5 spin-polarized fermions with Coulomb and harmonic forces in 2D

In the 2D continuum (ħ = 1), 5 spin-polarized fermions have H = Σ pᵢ²/2 + Σ (−1/rᵢⱼ + 2rᵢⱼ²), with 10 pairs. Bound the lowest energy E at zero total momentum.

Final and intermediate bounds are rounded outwards (lower ones down, upper ones up), with their coefficients rounded in the safe direction. Gaps come from the printed numbers.

1. Hall and Post's identity. At zero total momentum Σ pᵢ² = Σ (pᵢ − pⱼ)²/5, so H is 2/5 of a sum over pairs of h = −∇² − 5/(2r) + 5r². All 10 pairs are odd in r.

2. A Coulomb envelope. Positive powers of r are convex in 1/r, so they lie above their tangents, and −∇² − g/r ≥ −g²/(2ℓ + 1)² at angular momentum ℓ.
Touching at r = 0.7, h ≥ −∇² + 7.35 − 5.93/r ≥ 7.35 − 5.93²/9 ≥ 3.442 for odd pairs.
So E ≥ 4·3.442 ≥ 13.76.

3. Local energies. If φu > 0 and Q = r(h − ε)(φu)/φ ≥ 0, then h ≥ ε at that angular momentum, by Barta's inequality. The polynomial u is the series solution of Q = 0, cut off and rounded down.
Odd pairs are lowest at ℓ = 1.
ε = 5.19, φ = r·exp(−0.87r − 0.89r²): Q = −ru″ − (3 − 1.74r − 3.56r²)u′ + (0.11 + 1.1731r − 3.0972r² + 1.8316r³)u.
Then u = 1 + 0.036r gives Q ≥ 0.002 + 1.23r − 2.93r² + 1.72r³ + 0.0659r⁴ ≥ r(r − 0.82)²(1.82 + 0.0659r), term by term.
ε = 5.36, φ = r·exp(−1.6r − 0.89r²): Q = −ru″ − (3 − 3.2r − 3.56r²)u′ + (2.3 − 0.8r − 5.696r² + 1.8316r³)u.
Then u = 1 + 0.7666r + 0.4270r² gives Q ≥ 0.0002 + 0.0003r + 0.13471r² + 0.16368r³ − 1.0281r⁴ + 0.78209r⁵ ≥ r²(r − 0.79)²(0.207 + 0.78209r), term by term.
The first polynomial gives E ≥ 4·5.19 = 20.76, and the last E ≥ 4·5.36 = 21.44.

4. A trial state. Fill the unit oscillator's orbitals, labelled by right and left circular quanta: (0,0) (1,0) (0,1) (2,0) (1,1) for all spins parallel. The pair distribution follows from the form factors ⟨a|e^(ik·r)|b⟩, quoted without e^(−x/2), where x = k²/2. Each mode contributes the Laguerre polynomial Lₙ(y) on the diagonal, and the squared modulus (m!/n!)y^(n−m)[Lₘ^(n−m)(y)]² between m < n quanta, with y = x/2. The squared form factors between different orbitals are x/2 for (0,0)(1,0), (0,0)(0,1); x²/8 for (0,0)(2,0); x²/4 for (0,0)(1,1), (1,0)(0,1); x − x²/2 + x³/16 for (1,0)(2,0); x/2 − x²/2 + x³/8 for (1,0)(1,1), (0,1)(1,1); x³/16 for (0,1)(2,0); x²/2 − x³/4 + x⁴/32 for (2,0)(1,1).
The diagonal form factors sum to 5 − 3x + 3x²/8, whose square is 25 − 30x + 51x²/4 − 9x³/4 + 9x⁴/64.
Exchange removes the sum of all squared moduli, 5 + 5x²/2 − x³/2 + 9x⁴/64.
Halving the rest, Σ⟨e^(ik·rᵢⱼ)⟩ = (10 − 15x + 41x²/8 − 7x³/8)e^(−x). By Fourier transformation, xʲe^(−x) adds to ⟨rˢ⟩ the Gaussian's value times (−s/2)(1 − s/2)…(j − 1 − s/2).
In Σ⟨1/rᵢⱼ⟩ the powers of x count as 1, 1/2, 3/4, 15/8 times √(π/2), which gives (10 − 15/2 + 123/32 − 105/64)·√(π/2) ≥ 5.8944.
In Σ⟨rᵢⱼ²⟩ the powers of x count as 1, −1, 0, 0 times 2, which gives (10 + 15)·2 = 50.
No particle can lose a quantum, so the centre of mass is in its ground state, and the relative motion has the oscillator energy 6 + 4 = 10, half of it kinetic.

5. The upper bound. Stretching that state by t gives ⟨H⟩ ≤ 5/t² − 5.8944/t + 100t². At t = 0.44, E ≤ 31.80.

Result: 21.44 ≤ E ≤ 31.80. Relative to the trial state's kinetic energy, 5/0.44² ≈ 25.8, the gaps are 69.9% (Coulomb envelope), 42.8% (first polynomial) and 40.2% (last polynomial). The pair's numerical solution, which guided each ε, would give 21.62 (uncertified).

Second case. 5 spin-polarized fermions have H = Σ pᵢ²/2 + Σ (−1/rᵢⱼ + 8rᵢⱼ²), with 10 pairs.

1. Hall and Post's identity. At zero total momentum Σ pᵢ² = Σ (pᵢ − pⱼ)²/5, so H is 2/5 of a sum over pairs of h = −∇² − 5/(2r) + 20r². All 10 pairs are odd in r.

2. A Coulomb envelope.
Touching at r = 0.53, h ≥ −∇² + 16.854 − 8.45508/r ≥ 16.854 − 8.45508²/9 ≥ 8.910 for odd pairs.
So E ≥ 4·8.910 = 35.64.

3. Local energies.
Odd pairs are lowest at ℓ = 1.
ε = 12.5, φ = r·exp(−1.5r − 1.7r²): Q = −ru″ − (3 − 3r − 6.8r²)u′ + (2 − 1.15r − 10.2r² + 8.44r³)u.
Then u = 1 + 0.66r gives Q ≥ 0.02 + 2.15r − 6.48r² + 1.70r³ + 5.57r⁴ ≥ r(r − 0.53)²(7.60 + 5.57r), term by term.
ε = 12.73, φ = r·exp(−2.2r − 1.7r²): Q = −ru″ − (3 − 4.4r − 6.8r²)u′ + (4.1 − 3.97r − 14.96r² + 8.44r³)u.
Then u = 1 + 1.36r + 0.948r² gives Q ≥ 0.02 + 0.006r + 1.118r² − 2.777r³ − 2.704r⁴ + 8.001r⁵ ≥ r²(r − 0.4710)²(4.8329 + 8.001r), term by term.
ε = 12.90, φ = r·exp(−2.8r − 1.7r²): Q = −ru″ − (3 − 5.6r − 6.8r²)u′ + (5.9 − 7.14r − 19.04r² + 8.44r³)u.
Then u = 1 + 1.966r + 1.933r² + 0.8897r³ gives Q ≥ 0.002 + 0.005r + 0.00036r² + 3.6907r³ − 8.4139r⁴ − 0.62537r⁵ + 7.5090r⁶ ≥ r³(r − 0.64)²(8.98 + 7.5090r), term by term.
The first polynomial gives E ≥ 4·12.5 = 50, and the last E ≥ 4·12.90 = 51.6.

4. A trial state. As in the last case.

5. The upper bound. Stretching that state by t gives ⟨H⟩ ≤ 5/t² − 5.8944/t + 400t². At t = 0.317, E ≤ 71.36.

Result: 51.6 ≤ E ≤ 71.36. Relative to the trial state's kinetic energy, 5/0.317² ≈ 49.8, the gaps are 71.7% (Coulomb envelope), 42.9% (first polynomial) and 39.7% (last polynomial). The pair's numerical solution would give 51.93 (uncertified).